Ground-state bootstrap of a double well coupled to a harmonic mode

On the whole of ℝ², with ħ = 1, H = 0.5p_x² + p_y² + V and
  V = 0.25(x² − 2)² + 2(y − x)².
Bound the ground energy E₀ on both sides.

Bounds, including derived ones, are rounded outwards (lower ones down, upper ones up). Widths, growth factors and percentages come from the printed numbers, and keep two significant digits.

Expanded, V = 0.25x⁴ + x² − 4xy + 2y² + 1. The ground state is invariant under (x, y) → (−x, −y). The partial derivatives of V are
  V_x = x³ + 2x − 4y
  V_y = −4x + 4y
Stationarity, ⟨[H, O]⟩ = 0, gives
  O = xp_x: ⟨p_x²⟩ = ⟨x⁴⟩ + 2⟨x²⟩ − 4⟨xy⟩
  O = yp_y: ⟨p_y²⟩ = −2⟨xy⟩ + 2⟨y²⟩
  O = 2xp_y − yp_x: −⟨x³y⟩ − 8⟨x²⟩ + 6⟨xy⟩ + 4⟨y²⟩ = 0
So E₀ = ⟨ε⟩, with ε = 0.75x⁴ + 2x² − 8xy + 4y² + 1.

Every state has ⟨O†O⟩ ≥ 0, and the ground state also has ⟨O†[H, O]⟩ ≥ 0, as O cannot lower its energy. For O = ∂_x + W, with a polynomial W, these are ⟨P⟩ ≥ 0 and ⟨N⟩ ≥ 0, where
  P = xV_x + W² − W_x, N = ½V_xx − 2WV_x + 0.5W_x² + W_y², and likewise in the other variables, with their own ⟨p²⟩ from above as the first term of P.

From below:
  O = ∂_x + 1.2x − y: P₁ = x⁴ + 3.44x² − 6.4xy + y² − 1.2
  O = ∂_y − x + 1.1y: P₂ = x² − 4.2xy + 3.21y² − 1.1
  ε − 0.5P₁ − P₂ = 0.25x⁴ − 0.72x² − 0.6xy + 0.29y² + 2.7
This equals 1.61 + Σ vᵀGv, where the positive pivots of G's Gaussian elimination show that it is a sum of squares:
  v = (x², 1), G = [0.25, −0.516; −0.516, 1.09], pivots ≈ 0.25, 0.025
  v = (y, x), G = [0.29, −0.3; −0.3, 0.312], pivots ≈ 0.29, 0.0017
Hence E₀ ≥ 1.61.

From above:
  O = ∂_x + 1.27x − 1.26y + 0.156x³: P₃ = 0.024336x⁶ + 1.39624x⁴ − 0.39312x³y + 3.1449x² − 7.2004xy + 1.5876y² − 1.27
  O = ∂_x + 1.95x − 0.437y + 0.049x³: N₄ = −0.098x⁶ − 4.0851955x⁴ + 1.266x³y − 6.01335x² + 17.348xy − 3.496y² + 3.092219
  O = ∂_y − 0.609x + 1.36y − 0.233x³: P₅ = 0.054289x⁶ + 0.283794x⁴ − 0.63376x³y + 0.370881x² − 3.65648xy + 3.8496y² − 1.36
  O = ∂_y − 0.634x + 1.36y + 0.071x³: N₆ = 0.5906845x⁴ − 0.568x³y − 5.207042x² + 15.952xy − 10.88y² + 4.050578
  −ε − 0.135P₃ − 0.254N₄ − 0.22P₅ − 0.413N₆ = 0.00966306x⁶ − 0.2072401215x⁴ + 0.1055184x³y + 1.171743926x² − 1.2180884xy + 0.320186y² − 2.98766234
This equals −2.98766234 + vᵀGv:
  v = (x³, y, x), G = [0.00966306, 0.0527592, −0.10362006075; 0.0527592, 0.320186, −0.6090442; −0.10362006075, −0.6090442, 1.171743926], pivots ≈ 0.0097, 0.032, 0.0023
Hence E₀ ≤ 2.98766234.

Give weight 1 to x and weight 2 to y and each momentum. Both conditions, for all O up to a total weight, and stationarity, for products of two such O, form a semidefinite program in the moments. Its least and greatest ⟨H⟩ bound E₀, and its duals are checked exactly. The width between the bounds is relative to the zero-point energy, E₀ − min V ≈ 2.38.

constraints | free moments | lower | upper | width | seconds
⟨V⟩ with position moments only | 4 | 0 | none | — | 0.01
weight 2, without ⟨O†[H, O]⟩ ≥ 0 | 4 | 1.77 | none | — | 0.01
weight 2 (6 operators) | 4 | 1.77 | 2.55 | 0.33 | 0.03
weight 3 (10 operators) | 8 | 2.308 | 2.55 | 0.10 | 0.04
weight 4 (20 operators) | 13 | 2.3806 | 2.424 | 0.018 | 0.08
weight 5 (30 operators) | 22 | 2.381865 | 2.38228 | 1.7×10⁻⁴ | 0.2
weight 6 (50 operators) | 29 | 2.38191293 | 2.38191297 | 1.7×10⁻⁸ | 0.7

Trial states give E₀ ≤ 2.771 (Hartree product) and E₀ ≤ 2.38191296 (44 oscillator states a variable). The bootstrap's upper bound passes the first at weight 2.

With constraints left out at weight 5, each bound's distance from the opposite end of the best interval, [2.38191293, 2.38191296], grows by the factor in brackets:

restriction | lower | upper
no O above weight 2 mixes variables | 2.3739 (×170) | 2.448 (×180)
⟨O†[H, O]⟩ ≥ 0 only to weight 4, stationarity kept | 2.3806 (×27) | 2.424 (×110)
⟨O†O⟩ only to weight 4 | 2.38179 (×2.6) | 2.3832 (×3.5)
no O of weight 5 acts on x | 2.3806 (×27) | 2.424 (×110)
no O of weight 5 acts on y | 2.38164 (×5.7) | 2.398 (×44)

The same constraints bound other means. The further columns are uncertified.

mean of | certified at weight 5 | a loose optimum at weight 2, without ⟨O†[H, O]⟩ ≥ 0 | Hartree product state
x² | [1.2341, 1.2354] | 2.04 | 1.62
y² | [1.4153, 1.4167] | 2.20 | 1.78
xy | [1.1101, 1.1114] | 1.90 | 1.42
x⁴ | [2.8445, 2.8482] | 4.17 | 3.75
p_x² | [0.87215, 0.87315] | 0.64 | 1.29

O = x + 0.34y − 0.09x³ has zero mean, ⟨O[H, O]⟩ ≤ 0.3861 and ⟨O²⟩ ≥ 1.5607, so E₁ − E₀ ≤ 0.248 (diagonalization gives 0.220). A Gaussian with variances 0.19 and 0.35, centred at (1.2, 1.2), gives E₀ ≤ 2.779, above the best upper bound by 17% of the zero-point energy. The harmonic approximation min V + ½Σω, with min V ≈ 0 and ω ≈ 1.53, 3.70, gives 2.615, which is provably too high.